An acceptor in a cubic valence band

The Luttinger parameters are γ₁ = 1, γ₂ = 0.1 and γ₃ = 0.3. With spin-3/2 matrices J, in effective atomic units, H = 0.625p² − 0.1Σ_a p_a²J_a² − 0.3Σ_(a<b) p_ap_b(J_aJ_b + J_bJ_a) − 1/r. Enclose E, the lowest level with F_z = L_z + J_z ≡ 1/2 mod 4 and even parity, in the 3D continuum.

Bounds, including intermediate ones, are rounded outwards (lower ones down, upper ones up). Gaps and percentages come from the printed numbers.

The bands' inverse masses are 0.8 and 1.2 along [001], and 0.4 and 1.6 along [111]. The kinetic energy is ½p·Gp for a 12×12 matrix G, whose symmetric choice has eigenvalues 0.05756 (×4), 1.042 (×4), 1.7 (×2) and 2.1 (×2). The momenta commute, so −0.27iε_abc J_c + 0.27iε_abc J_c³ can be added to G_ab for free, which makes them 0.3920 (×4), 0.4043 (×4), 1.59875 (×2) and 2.80875 (×2).

The kinetic energy is at least 0.1955p², and the sector's lowest Coulomb level has n = 1, so E ≥ −1/(2·0.391·1²) ≥ −1.2788. From above, the trial function e^(−λr) with nℓ, m, spin = 1s, 0, 1/2 has ⟨H⟩ = 0.5λ² − λ, and λ = 1 gives E ≤ −0.5.

To prove E ≥ ε, show that H − ε has no negative eigenvalue. For a share t of the kinetic energy, write H − ε = [t(p² + λ²)/2 − 1/r] + W. The bracket is diagonal in the Sturmians, which are Coulomb functions with the common exponent λ and ⟨1/r⟩ = 1. Its entries are tλn − 1, with n = radial nodes + ℓ + 1, so only the first few are negative. W is a sum of squares ‖Xψ‖². Projecting each Xψ on a few Sturmians can only lower it, and leaves a finite matrix (Bazley–Fox).

Take t = 0.39, λ = 1.95 and ε = −0.7415, so that W = ½p·(G − 0.39)p + 0.0000125. Drop the last term, which is positive. Let c₁ to c₈ be ψ's coefficients on (nℓ, m, spin) = (1s, 0, 1/2), (2s, 0, 1/2), (3s, 0, 1/2), (3d, 2, −3/2), (3d, 1, −1/2), (3d, 0, 1/2), (3d, −1, 3/2), (3d, −2, −3/2). The bracket is nonnegative on all others, and on these it gives
  −0.2395c₁² + 0.521c₂² + 1.2815c₃² + 1.2815c₄² + 1.2815c₅² + 1.2815c₆² + 1.2815c₇² + 1.2815c₈².
Projected on n ≤ 2, the term in p·(G − t)p adds
  0.4461(c₁ − (√3/3)c₃ + (80√3/183)c₄ − (20√6/183)c₆ + (40√3/61)c₇ − (40√3/183)c₈)²
  + 0.9301(c₄ − 0.7285c₅ + 0.3937c₆ − 0.4124c₇ + 0.1375c₈)²
  + 0.1005(c₅ − 2.158c₆ + 0.5800c₇ + 0.9271c₈)²
  + 0.04816(c₆ − 0.07925c₇ − 0.6728c₈)²
  + 0.02507(c₇ − 0.3789c₈)²
  + 0.005378(c₈)².
The sum has the diagonal 0.207, 0.521, 1.43, 2.47, 1.88, 1.97, 2.07, 1.48. Eliminating c₈ down to c₁ gives the pivots 1.48, 2.05, 1.87, 1.73, 2.21, 1.37, 0.521, 0.0071. With no negative pivots, E ≥ −0.7415.

Now every square is projected on n ≤ N + 1 and ℓ ≤ max ℓ + 1. The upper bound is Rayleigh–Ritz's on n ≤ N, with its own λ, and both are checked in interval arithmetic.
N | max ℓ | functions | λ | t | lower | upper | gap/binding | seconds, given λ
1 | 0 | 1 | 2 | 0.37 | −0.75 | −0.50 | 0.39 | 0.1
2 | 1 | 2 | 1.9 | 0.39 | −0.721 | −0.50 | 0.34 | 0.2
3 | 2 | 8 | 1.9 | 0.36 | −0.667 | −0.626 | 0.064 | 0.2
5 | 4 | 29 | 1.9 | 0.35 | −0.6501 | −0.6380 | 0.019 | 0.2
7 | 5 | 59 | 1.9 | 0.35 | −0.6451 | −0.6399 | 0.0081 | 0.2
10 | 6 | 156 | 1.9 | 0.35 | −0.6426 | −0.64080 | 0.0028 | 0.3
14 | 7 | 268 | 1.9 | 0.35 | −0.64163 | −0.64093 | 0.0011 | 0.5
20 | 8 | 640 | 5 | 0.051 | −0.64114 | −0.64098 | 2.5e-4 | 2
The binding energy obeys 0.64098 ≤ −E ≤ 0.64114, and relative gaps use its lower end. The earlier lower bounds fall short of the best upper one by 99.5% (G's least eigenvalue) and 16% (the worked projection).

Keeping only the lowest angular momenta, at N = 14 and the same λ, with t searched afresh:
max ℓ | its weight in ψ at N = 20 (uncertified) | lower | upper
0 | 0.8908 | −0.688 | −0.49
2 | 0.1065 | −0.6443 | −0.6352
4 | 0.0025 | −0.64177 | −0.64040

The best Ritz function's moments (uncertified), with the first trial's in brackets, are ⟨1/r⟩ ≈ 1.28 (1.00), ⟨r⟩ ≈ 1.22 (1.50), ⟨p²⟩ ≈ 2.05 (1.00), ⟨J_z⟩ ≈ 0.494 (0.500) and ⟨J_z²⟩ ≈ 0.457 (0.250).

Other levels, bounded the same way:
sector | level | lower | upper | level − E ≥ | ≤
F_z ≡ 3/2 mod 4, even | 1 | −0.64133 | −0.64095 | −0.00035 | 0.00019
F_z ≡ 3/2 mod 4, odd | 1 | −0.23007 | −0.23004 | 0.41091 | 0.41110
F_z ≡ 1/2 mod 4, odd | 1 | −0.23007 | −0.23004 | 0.41091 | 0.41110

Varying a factor on γ₂ and γ₃:
factor | binding at least | at most
0.3 | 0.50960 | 0.50979
0.6 | 0.54134 | 0.54156
0.9 | 0.60686 | 0.60717
1 | 0.64098 | 0.64114